Sums of squares for the gap of a 5-state chain with a matrix-product ground state

On an infinite chain with the states |0⟩, |1⟩, |2⟩, |3⟩, |4⟩, Ω has amplitudes ⋯A(s₁)A(s₂)⋯, where
A(0) = [[0,0,0], [2,0,0], [0,−1,0]]
A(1) = [[0,1,0], [0,0,3], [2,0,0]]
A(2) = [[0,2,0], [0,0,−2], [1,0,0]]
A(3) = [[1,0,0], [0,1,0], [0,0,−2]]
A(4) = [[0,0,0], [0,3,0], [0,0,0]]
In H = Σhᵢ, each h projects 2 adjacent sites on the kernel of their density matrix in Ω. Bound the bulk gap Δ.

All bounds are rounded outwards (lower ones down, upper ones up). The percentage width comes from the printed bounds.

The entries of A(s₁)A(s₂) give the 2-site states that occur in Ω:
(1,1): 2|10⟩ + 4|20⟩ + |33⟩
(1,2): |13⟩ + 3|14⟩ + 2|23⟩ + 6|24⟩ + |31⟩ + 2|32⟩
(1,3): 3|11⟩ − 2|12⟩ + 6|21⟩ − 4|22⟩
(2,1): 2|03⟩ + 6|11⟩ + 3|12⟩ − 4|21⟩ − 2|22⟩ + 2|30⟩ + 6|40⟩
(2,2): 2|01⟩ + 4|02⟩ − 3|10⟩ + 2|20⟩ + |33⟩ + 3|34⟩ + 3|43⟩ + 9|44⟩
(2,3): −6|13⟩ + 4|23⟩ + 3|31⟩ − 2|32⟩ + 9|41⟩ − 6|42⟩
(3,1): −2|00⟩ + 2|13⟩ + |23⟩ − 4|31⟩ − 2|32⟩
(3,2): −|03⟩ − 3|04⟩ + 2|11⟩ + 4|12⟩ + |21⟩ + 2|22⟩ + 2|30⟩
(3,3): −3|01⟩ + 2|02⟩ + 4|33⟩
They span 9 of 25 dimensions. Products of length 2 span all 3×3 matrices and 3 sites have exactly 9 zero-energy states. So on any longer stretch those differ only by their end indices, and Ω is the infinite chain's only one. The range of h, split into the parts P that it does not mix, is the orthogonal complement, spanned by these vectors:
P₁: 2|14⟩ − |24⟩; 2|13⟩ − |14⟩ + |31⟩ + |41⟩; 2|23⟩ − |24⟩ + |32⟩ + |42⟩; 3|00⟩ + |13⟩ − |31⟩ + |41⟩; 2|41⟩ + 3|42⟩; |13⟩ − |24⟩ − |31⟩ + 3|32⟩ + |41⟩ − |42⟩
P₂: |34⟩ − |43⟩; 2|34⟩ + |43⟩ − |44⟩; 2|01⟩ − |02⟩ + |10⟩ − |20⟩ + 2|33⟩ + |34⟩; 2|01⟩ + 3|02⟩ − 2|10⟩ + |20⟩ − |34⟩ − |43⟩ − 2|44⟩; 4|02⟩ + 3|10⟩ − |20⟩ − 2|33⟩ − |34⟩
P₃: |03⟩ − |04⟩ − |30⟩; 2|03⟩ + |30⟩ − |40⟩; |03⟩ + 2|04⟩ + 2|11⟩ + |21⟩ + 3|22⟩ − 2|30⟩; |03⟩ − 2|04⟩ − 2|11⟩ − 2|12⟩ + |21⟩ + |22⟩ + 2|30⟩ + 3|40⟩; |03⟩ + 2|04⟩ − 2|11⟩ + 4|12⟩ + |21⟩ − 2|22⟩ − |30⟩

The transfer map E(X) = ΣA(s)XA(s)ᵀ is [[1,5,0], [4,10,13], [5,1,4]] on X₁₁,X₂₂,X₃₃ and [[1,−1,0], [−2,−2,4], [4,0,−2]] on X₁₂,X₂₃,X₃₁ (likewise transposed). From (x + 4)²(x² − x + 2)²(x³ − 15x² + 21x − 272) = 0 its top eigenvalue is λ = 14.82, with left eigenvector L = diag(1, 1.381, 1.659) and right R = diag(1, 2.764, 0.7175). The next in modulus is 4.284e^(±0.49πi), so the correlation length is 0.806.

One site has density matrix [[0.1135,0,0,0,0], [0,0.2057,0.0326,0,0], [0,0.0326,0.1873,0,0], [0,0,0,0.1076,0.1286], [0,0,0,0.1286,0.3859]]. A single mode Σₓe^(ikx)(Oₓ − ⟨O⟩)Ω is orthogonal to Ω, so Δ is at most its energy f/S, where f and S are the Fourier sums over all x of ⟨O₀†HOₓ⟩ and of the connected Cₓ = ⟨O₀†Oₓ⟩. Cₓ and S come from unrounded values. The 9 best distinct bounds from the |s⟩⟨t|, with k the best multiple of π/2 or π/3 for each O:
O | ⟨O⟩ | C₀, C₁, C₂ | f | k | S | Δ ≤
|1⟩⟨0| | 0 | 0.114, −0.0174, 0.00302 | 0.1154 + 0.003616 cos k | π | 0.1569 | 0.713
|1⟩⟨2| | 0.0326 | 0.186, −0.00624, −0.0165 | 0.2069 − 0.01934 cos k | π/2 | 0.2223 | 0.931
|1⟩⟨3| | 0 | 0.108, −0.0215, 0.000314 | 0.1150 − 0.01140 cos k | π | 0.1525 | 0.829
|2⟩⟨1| | 0.0326 | 0.205, −0.00624, −0.0165 | 0.241 − 0.0406 cos k | π/2 | 0.241 | 1.000
|2⟩⟨2| | 0.187 | 0.152, −0.00830, 0.00220 | 0.1675 + 0.002588 cos k | π | 0.1716 | 0.962
|2⟩⟨4| | 0 | 0.386, 0, 0.0141 | 0.330 + 0.00205 cos k | π | 0.436 | 0.753
|3⟩⟨1| | 0 | 0.206, −0.0215, 0.000314 | 0.266 + 0.0115 cos k | π | 0.251 | 1.02
|4⟩⟨2| | 0 | 0.187, 0, 0.0141 | 0.2052 − 0.006323 cos k | π | 0.2375 | 0.891
|4⟩⟨4| | 0.386 | 0.237, 0.0854, 0.00920 | 0.2568 + 0.1123 cos k | 0 | 0.4117 | 0.897
Optimizing a plane wave of one tensor B that replaces the A's on 1, 2, 3 sites (36, 180, 900 parameters, 7 s) gives Δ ≤ 0.168, 0.158, 0.157 at k = π.

Lower bounds. Let εₘ be the least nonzero level of m consecutive terms with open ends. Terms more than 1 apart commute, so their products are ≥ 0, and ‖h‖ ≤ 1. Squaring the block and adding its translates, as Knabe did, then gives Δ ≥ (mεₘ − 1)/(m − 1), which no length below makes positive. More flexibly, a semidefinite program makes Σᵢⱼhᵢhⱼ/(m − |i − j|) − γΣhᵢ/m + Y⊗1 − 1⊗Y ≥ 0 on the block, where Y acts on the excited states of m − 1 terms, within each class of strings that they connect. Over all translates Y cancels and only distant products are missing, so H² ≥ γH and Δ ≥ γ.
m | largest matrix | εₘ ≥ | unknowns in Y | γ | seconds
2 | 42 | 0.1328 | 51 | fails (≈ −0.29) | 0.06
3 | 209 | 0.1406 | 2301 | 0.141 | 8

What mattered at m = 3. Each version of that inequality is limited by a worst block state (uncertified), whose products at distance 0, 1, … add up to about the best γ, in units of its energy. With Y = 0 it has 31, 51, 18% of its energy on successive terms, whereas Y forces equal shares.
version | % of its energy in the leading parts of h | products by distance | γ
Y = 0 | P₃: 47, P₂: 28, P₁: 25 | 1.000, −1.294, 0.022 | none
no products beyond distance 1 | P₃: 42, P₁: 32, P₂: 26 | 1.000, −1.026 | none
full | P₃: 42, P₁: 40, P₂: 18 | 1.000, −0.896, 0.038 | 0.141
The best trial state puts 40, 17, 43% of its energy in P₁, P₂, P₃.

So 0.141 ≤ Δ ≤ 0.157, a width of 10% of the upper bound. A ring of 6 sites has gap 0.157 (uncertified).